Slowest relaxation of exchange of single quanta between equally spaced levels

N particles react by
A + C ⇌ 2B, k = 1 forward, 6 back
A + D ⇌ B + C, k = 3 forward, 4 back
A + E ⇌ B + D, k = 1 forward, 1 back
B + D ⇌ 2C, k = 9 forward, 2 back
B + E ⇌ C + D, k = 6 forward, 1 back
C + E ⇌ 2D, k = 4 forward, 3 back
at rates k·nn′/N, or k·n(n − 1)/N for like reactants. Bound the master equation's least nonzero decay rate Δ, over all compositions, as N → ∞.

All bounds are rounded outwards (lower ones down, upper ones up). The percentage width comes from the printed bounds.

Write dp/dt = −Hp/N. Detailed balance holds at A:B:C:D:E = 2:1:3:2:1, so H is similar to a sum of positive terms hᵢⱼ, one for each pair of particles. It conserves n(B) + 2n(C) + 3n(D) + 4n(E). Two particles: H = [[1,−12], [−1,12]] on AC,BB; H = [[3,−4], [−3,4]] on AD,BC; H = [[1,−1,0], [−1,10,−4], [0,−9,4]] on AE,BD,CC; H = [[6,−1], [−6,1]] on BE,CD; H = [[4,−6], [−4,6]] on CE,DD; and H = 0 on any other pair. So a pair term has norm at most 13.765.

Upper bounds. The fractions obey a′ = −ac − 3ad − ae + 6b² + 4bc + bd, b′ = 2ac + 3ad + ae − 12b² − 4bc − 10bd − 6be + 2c² + cd, c′ = −ac + 3ad + 6b² − 4bc + 18bd + 6be − 4c² − cd − 4ce + 3d², d′ = −3ad + ae + 4bc − 10bd + 6be + 2c² − cd + 8ce − 6d², e′ = −ae + bd − 6be + cd − 4ce + 3d². Near an equilibrium, linear observables are eigenfunctions up to an error of order 1/√N, so each nonzero eigenvalue x of the linearized dynamics is at least Δ. Among the species present, its matrix is minus the Jacobian. For absent species it is instead minus the rate matrix of one such particle in that background, which counts as lost when a reaction leaves two of them. A search for equilibria with low x gave these examples. By composition A:B:C:D:E,
1:0:0:0:0 has [[0,0,0,0,0], [0,0,0,0,0], [0,0,1,0,0], [0,0,0,3,0], [0,0,0,0,1]], x²(x − 1)²(x − 3) = 0, so Δ ≤ 1.
0:0:0:0:1 has [[1,0,0,0,0], [0,6,0,0,0], [0,0,4,0,0], [0,0,0,0,0], [0,0,0,0,0]], x²(x − 1)(x − 4)(x − 6) = 0, so Δ ≤ 1.
1:3:54:216:648 has [[1350,−468,−11,0,1], [−1404,6336,−422,−27,17], [−594,−7596,3253,−1299,198], [0,−1944,−5196,2679,−451], [648,3672,2376,−1353,235]]/922, so Δ ≤ 1.390.
2:1:3:2:1 has [[10,−26,−2,5,2], [−13,62,−14,1,4], [−3,−42,36,−33,6], [5,2,−22,43,−32], [1,4,2,−16,20]]/9, x²(243x³ − 4617x² + 25947x − 38324) = 0, so Δ ≤ 2.314.
1:1:6:8:8 has [[38,−44,−3,2,1], [−44,176,−30,1,5], [−18,−180,93,−63,18], [16,8,−84,115,−55], [8,40,24,−55,31]]/24, x²(64x³ − 1208x² + 6510x − 8307) = 0, so Δ ≤ 1.848.

Lower bounds. H² sums products of pair terms that coincide (≥ 0), share one particle (T) or are disjoint (R ≥ 0). If T + tR ≥ κH for n particles and some fixed t, averaging over the n-subsets of N particles gives T + tR(n − 3)/(N − 3) ≥ κH(N − 2)/(n − 2). For large N the left side is at most H², so Δ ≥ κ/(n − 2). For n = 3, κ is the least generalized eigenvalue away from the zero mode. On the classes of connected states on which H acts:
AAC,ABB: H = [[2,−12], [−2,12]], T = [[2,−12], [−2,12]], κ = 1
AAD,ABC,BBB: H = [[6,−4,0], [−6,5,−36], [0,−1,36]], T = [[18,−16,144], [−24,44,−1008], [6,−28,864]], κ² − 27κ + 68 = 0, κ = (27 − √457)/2
AAE,ABD,ACC,BBC: H = [[2,−1,0,0], [−2,13,−4,−8], [0,−9,6,−12], [0,−3,−2,20]], T = [[2,−4,0,8], [−8,73,−4,−160], [0,−9,18,−84], [6,−60,−14,236]], 2κ³ − 32κ² + 91κ − 55 = 0, κ = 0.8389
ABE,ACD,BBD,BCC: H = [[7,−1,−2,0], [−6,5,−12,−8], [−1,−1,32,−4], [0,−3,−18,12]], T = [[13,−3,−44,12], [−18,26,−132,−32], [−22,−11,680,−112], [27,−12,−504,132]], 15κ³ − 428κ² + 2290κ − 2438 = 0, κ = 1.425
ACE,ADD,BBE,BCD,CCC: H = [[6,−6,−12,−1,0], [−4,12,0,−4,0], [−1,0,24,−1,0], [−1,−6,−12,15,−12], [0,0,0,−9,12]], T = [[18,−42,−192,26,0], [−28,90,96,−76,48], [−16,12,360,−31,12], [26,−114,−372,198,−156], [0,54,108,−117,96]], 14κ⁴ − 429κ³ + 3524κ² − 4062κ − 17290 = 0, κ = −1.596
ADE,BCE,BDD,CCD: H = [[4,−4,−2,0], [−3,14,−6,−2], [−1,−4,26,−4], [0,−6,−18,6]], T = [[7,−36,−14,12], [−27,134,−138,−2], [−7,−92,440,−64], [27,−6,−288,54]], 9κ³ − 214κ² + 914κ + 1727 = 0, κ = −1.402
AEE,BDE,CCE,CDD: H = [[2,−1,0,0], [−2,16,−4,−2], [0,−9,12,−6], [0,−6,−8,8]], T = [[2,−7,0,2], [−14,127,−40,−10], [0,−90,96,−42], [12,−30,−56,50]], 2κ³ − 31κ² + 125κ − 54 = 0, κ = 0.4896
BEE,CDE,DDD: H = [[12,−1,0], [−12,5,−18], [0,−4,18]], T = [[72,−10,18], [−120,62,−234], [48,−52,216]], κ² − 18κ + 68 = 0, κ = 9 − √13
CEE,DDE: H = [[8,−6], [−8,6]], T = [[32,−24], [−32,24]], κ = 4
That proves nothing.
For n = 4, t = 1, κ is the least generalized eigenvalue away from the zero mode. On the worst classes of connected states on which H acts:
ACEE,ADDE,BBEE,BCDE,BDDD,CCCE,CCDD: H = [[11,−6,−12,−1,0,0,0], [−8,13,0,−4,−3,0,0], [−1,0,36,−1,0,0,0], [−2,−6,−24,25,−18,−12,−4], [0,−1,0,−4,48,0,−4], [0,0,0,−9,0,24,−6], [0,0,0,−6,−27,−12,14]], T + R = [[86,−78,−384,11,36,0,4], [−104,140,192,−104,−78,48,24], [−32,12,1008,−53,18,12,4], [22,−156,−1272,625,−1008,−372,16], [16,−26,96,−224,1896,96,−176], [0,54,216,−279,324,480,−132], [12,54,144,24,−1188,−264,260]], κ = −0.2091
ADEE,BCEE,BDDE,CCDE,CDDD: H = [[5,−4,−2,0,0], [−3,24,−6,−2,0], [−2,−8,32,−4,−3], [0,−12,−18,14,−18], [0,0,−6,−8,21]], T + R = [[16,−72,−28,12,6], [−54,468,−234,−38,54], [−28,−312,790,−88,−66], [54,−228,−396,290,−396], [12,144,−132,−176,402]], 95κ⁴ − 5878κ³ + 117863κ² − 766442κ + 99248 = 0, κ = 0.1322
That proves nothing.

Lower bounds on Δ as n grows. Knabe's version uses only the n-particle gap ε and the pair term's norm, and the other columns are κ/(n − 2):
n | largest matrix | gap ε of H ≥ | Knabe (ε − 13.765)/(n − 2) | t = 0 | t = 1 | t = 100 | seconds
3 | 5 | 2.048 | none | fails (≈ −1.6) | fails (≈ −1.6) | fails (≈ −1.6) | 0.04
4 | 8 | 2.966 | none | fails (≈ −0.18) | fails (≈ −0.10) | 0.155 | 0.06
5 | 12 | 3.921 | none | 0.319 | 0.427 | 0.691 | 0.1
7 | 24 | 5.873 | none | 0.689 | 0.809 | 0.828 | 0.2
10 | 55 | 8.842 | none | 0.818 | 0.879 | 0.880 | 0.5
15 | 150 | 13.79 | 1/520 | 0.878 | 0.919 | 0.920 | 2

So 0.920 ≤ Δ ≤ 1, a width of 8.0% of the upper bound. A worst state (uncertified) at n = 15, t = 100 has mean composition 7:≈0:≈0:≈0:93%, against 0:0:0:0:100% for the nearest tied best equilibrium above.